A particle in a polyiamond of 13 triangles

▲A ▼B ▲C ▼D ▲E
▼F ▲G ▼H ▲I ··
▲J ▼K ▲L ▼M ··

These equilateral triangles of side 1 are joined along their common edges. Bound the lowest eigenvalue λ₁ of the continuum −∇² with hard walls. Where is the particle?

Bounds are rounded outwards (lower ones down, upper ones up), and the tabulated levels μ are rounded down. Gaps come from the printed bounds.

The area is 13√3/4, so Faber–Krahn gives λ₁ ≥ 3.227. Along the three lattice directions, chord lengths ℓ are at most (3, 3, 3) in C; (3, 3, 2) in A, B, G, H and K; (3, 2, 2) in F, I, L and M. Each chord costs at least π²/ℓ², |∇ψ|² is 2/3 of the three squared derivatives' sum, and no triangle, listed or not, has a smaller Σ1/ℓ² than the first, so λ₁ ≥ (2π²/3)(1/9 + 1/9 + 1/9) ≥ 2.193.

Crouzeix–Raviart functions are linear on each triangle and match only at edge midpoints. Their lowest level μ obeys μu = 16u − 4s, where s sums u over the other edges of an edge's two triangles. By Collatz–Wielandt, the largest s/u for any positive u on the 14 inner edges bounds μ from below:

edge | u | s | s/u ≤
AB | 23 | 26 + 45 = 71 | 3.087
AF | 26 | 23 + 58 = 81 | 3.116
BC | 45 | 23 + 43 + 74 = 140 | 3.112
CD | 43 | 45 + 74 + 14 = 133 | 3.094
CH | 74 | 45 + 43 + 84 + 59 = 231 | 3.122
DE | 14 | 43 | 3.072
FG | 58 | 26 + 84 + 71 = 181 | 3.121
GH | 84 | 74 + 58 + 71 + 59 = 262 | 3.120
GK | 71 | 58 + 84 + 37 + 42 = 221 | 3.113
HI | 59 | 74 + 84 + 26 = 184 | 3.119
IM | 26 | 59 + 22 = 81 | 3.116
JK | 37 | 71 + 42 = 113 | 3.055
KL | 42 | 71 + 37 + 22 = 130 | 3.096
LM | 22 | 26 + 42 = 68 | 3.091

So μ ≥ 16 − 4×231/74 = 130/37, from CH. Liu's bound 1/λ₁ ≤ 1/μ + (0.1893h)² allows for what such functions miss on triangles of side h. With h = 1 it gives λ₁ ≥ 3.120. From above, take a continuous piecewise linear ψ with these values on the lattice with h = 1/2, where dots lie on the wall:

     ·   ·   ·   ·   ·
   ·   7   9   5   1   ·
 ·   8  15  13   ·   ·   ·
   ·  12  18  12   ·
     ·  13  15   8   ·
   ·   5   9   7   ·
 ·   ·   ·   ·   ·

With Σψ² = 1839 and Σψψ′ = 4111 over neighbouring pairs, λ₁ ≤ 32(5517 − 4111)/(5517 + 4111) ≤ 4.674. On finer meshes, the same two methods give:

h | edges | μ | lower | upper | gap/upper | time
1/2 | 67 | 3.9518 | 3.816 | 4.669 | 18% | 6 ms
1/4 | 290 | 4.1079 | 4.070 | 4.347 | 6.4% | 10 ms
1/8 | 1204 | 4.166 | 4.156 | 4.251 | 2.2% | 20 ms
1/16 | 4904 | 4.188 | 4.185 | 4.220 | 0.83% | 0.2 s (also bounding λ₂ to λ₅)

Given λ₂ ≥ 8.28 from the last mesh, Lehmann–Goerisch with 1197 quartic functions narrows this to 4.20234 ≤ λ₁ ≤ 4.20248.

From the largest down, the probabilities in the best trial state, and in brackets those of the Crouzeix–Raviart eigenvector at h = 1 (both uncertified), are H 23.8% (23.9%), G 23.2% (22.8%), C 10.9% (13.8%), K 9.7% (11.7%), I 6.6% (6.2%), F 6.5% (6.0%), B 4.9% (3.7%), L 4.7% (3.2%), A 4.2% (1.8%), M 4.1% (1.7%), D 0.9% (3.0%), J 0.4% (1.9%) and E 0.1% (0.3%).